Local energies of the spin-1 XX period-three chain with biquadratic exchange

Each cell n ∈ ℤ has spins aₙ, bₙ and cₙ of length 1 (ħ = 1), and

H = Σₙ [aˣₙbˣₙ + aʸₙbʸₙ + 2 (bˣₙcˣₙ + bʸₙcʸₙ) + 0.5 (cˣₙaˣₙ₊₁ + cʸₙaʸₙ₊₁) − 0.25 (aₙ·bₙ)²].

Bound the ground-state energy per cell, e, by Barta's inequality with Jastrow functions.

Bounds are rounded outwards (lower ones down, upper ones and ⟨H⟩ up), but values after ≈ are rounded to the nearest. Gaps come from the printed bounds.

Turning a₁, c₁, b₂, a₃, c₃, b₄, … by π about z leaves no positive off-diagonal element. The ground state is then nonnegative, so for any ψ > 0, e is an average of the local energy Hψ/ψ per cell over configurations, and at least its minimum. For spins of length s and z component m, put ψ = φ Π √binomial(2s, s + m). A step from m to m ± 1 then contributes s ∓ m in place of a square root. A pattern lists the sites in the order a₁, b₁, c₁, a₂, … and repeats. In patterns, +, 0 and − are m = 1, 0 and −1.

For φ = 1 the local energy is −0.25 on +++, −2.75 on ++0, −5.25 on ++−, −3.25 on +0+, −7.25 on +−+, −5.75 on +−0 and −8.25 on +−+−+−, and a search of all patterns finds nothing lower than −8.25.

For φ = Πₙ u^((aᶻₙ)² + (bᶻₙ)² + (cᶻₙ)²), lowering aᶻₙ and raising bᶻₙ multiplies φ by u^(−2aᶻₙ + 2bᶻₙ + 2); lowering bᶻₙ and raising cᶻₙ, by u^(−2bᶻₙ + 2cᶻₙ + 2); lowering cᶻₙ and raising aᶻₙ₊₁, by u^(−2cᶻₙ + 2aᶻₙ₊₁ + 2); lowering aᶻₙ twice and raising bᶻₙ twice, by 1 (with the values before the move).

pattern | local energy | at u = 6/5
+++ | −0.25 | −0.2500
++0 | −2.75 | −2.7500
++− | −0.25 − 5u⁻² | −3.7222
+0+ | −3.25 | −3.2500
+−+ | −0.75 − 6.5u⁻² | −5.2639
000 | −0.5 − 3.75u² | −5.9000
+−+−+− | −0.75 − 7.5u⁻² | −5.9583

Each piece of the local energy depends on at most two consecutive spins, so a configuration is a path through overlapping words, and the lowest is a cycle. The table shows a few, including the lowest from a search of them all, the pattern +−+−+−, so e ≥ −143/24 ≈ −5.9583.

For φ = Πₙ u^((aᶻₙ)²) v^(aᶻₙbᶻₙ) w^((bᶻₙ)²) t^(bᶻₙcᶻₙ), lowering aᶻₙ and raising bᶻₙ multiplies φ by u^(−2aᶻₙ + 1) v^(aᶻₙ − bᶻₙ − 1) w^(2bᶻₙ + 1) t^(cᶻₙ); lowering bᶻₙ and raising cᶻₙ, by v^(−aᶻₙ) w^(−2bᶻₙ + 1) t^(bᶻₙ − cᶻₙ − 1); lowering cᶻₙ and raising aᶻₙ₊₁, by u^(2aᶻₙ₊₁ + 1) v^(bᶻₙ₊₁) t^(−bᶻₙ); lowering aᶻₙ twice and raising bᶻₙ twice, by t^(2cᶻₙ).

pattern | local energy | at u = 7/6, v = 4/5, w = 6/7, t = 5/7
+++ | −0.25 | −0.2500
++0 | −0.25 − 0.5u⁻¹v⁻¹t − 2v⁻¹w⁻¹ | −3.5493
++− | −0.25 − u⁻¹v⁻¹t − 4v⁻¹w⁻¹t | −5.1820
+0+ | −0.25 − u⁻¹wt − 2vw | −2.1462
+−0 | −0.75 − 2.5u⁻¹vw⁻¹ − 0.5u⁻¹vt⁻¹ − 2vw⁻¹ | −5.0967
000 | −0.5 − 2wt⁻¹ − 1.25uv⁻¹w − 0.5u | −5.0458
+−+−+− | −0.5 − 2.5u⁻¹vw⁻¹t − u⁻¹vt − 0.25t² − 4vw⁻¹t | −5.2126
+−+−−+ | −0.375 − 0.5u⁻¹v⁻¹t − 1.25u⁻¹vw⁻¹t − 2(v⁻¹w⁻¹t + vw⁻¹t) − 0.125t² | −4.9524

With words of four spins, the search finds no cycle below the pattern +−+−+−, so e ≥ −3065/588 ≈ −5.2126.

A matrix-product state of bond dimension 32 gives e ≤ −4.615. Each row below optimizes one factor for every product of z components of its type and of even degree. Distances count places in the order above. The factors printed above were simplified, so a row of the same type can do better. A gap is the distance to −4.615 as a fraction of that bound's depth below the infinite-temperature energy of −1/3.

products | factors | e ≥ | gap | some lowest patterns | ⟨H⟩ in ψ | time
one site | 3 | −5.930 | 31% | 000, +−+−+− | −3.882 | 0.01 s
pairs, distance ≤ 1 | 6 | −5.038 | 9.9% | 000, −−+, +−+−+− | −4.340 | 0.03 s
pairs, distance ≤ 2 | 9 | −5.029 | 9.7% | 000, ++−−−+, +−+−+− | −4.220 | 0.04 s
pairs, distance ≤ 3 | 12 | −4.960 | 8.1% | 000, ++−+−−, ++−−−+ | −4.503 | 0.3 s
degree ≤ 4, distance ≤ 1 | 9 | −4.921 | 7.1% | +−0, 0+−, 000 | −4.239 | 0.07 s
degree ≤ 4, distance ≤ 2 | 24 | −4.765 | 3.5% | 000, +−+−+−, +−−−++ | −4.468 | 0.4 s

So local energies and that state give −4.765 ≤ e ≤ −4.615. The lower bound comes from the optimized factors of the row “degree ≤ 4, distance ≤ 2”, by a separate certificate that is not printed. For comparison, locally translation-invariant density matrices on six spins give e ≥ −4.689 (1 s), a gap of 0.074, which is 2.0 times narrower than the 0.150 of local energies. Altogether, with those density matrices, −4.689 ≤ e ≤ −4.615.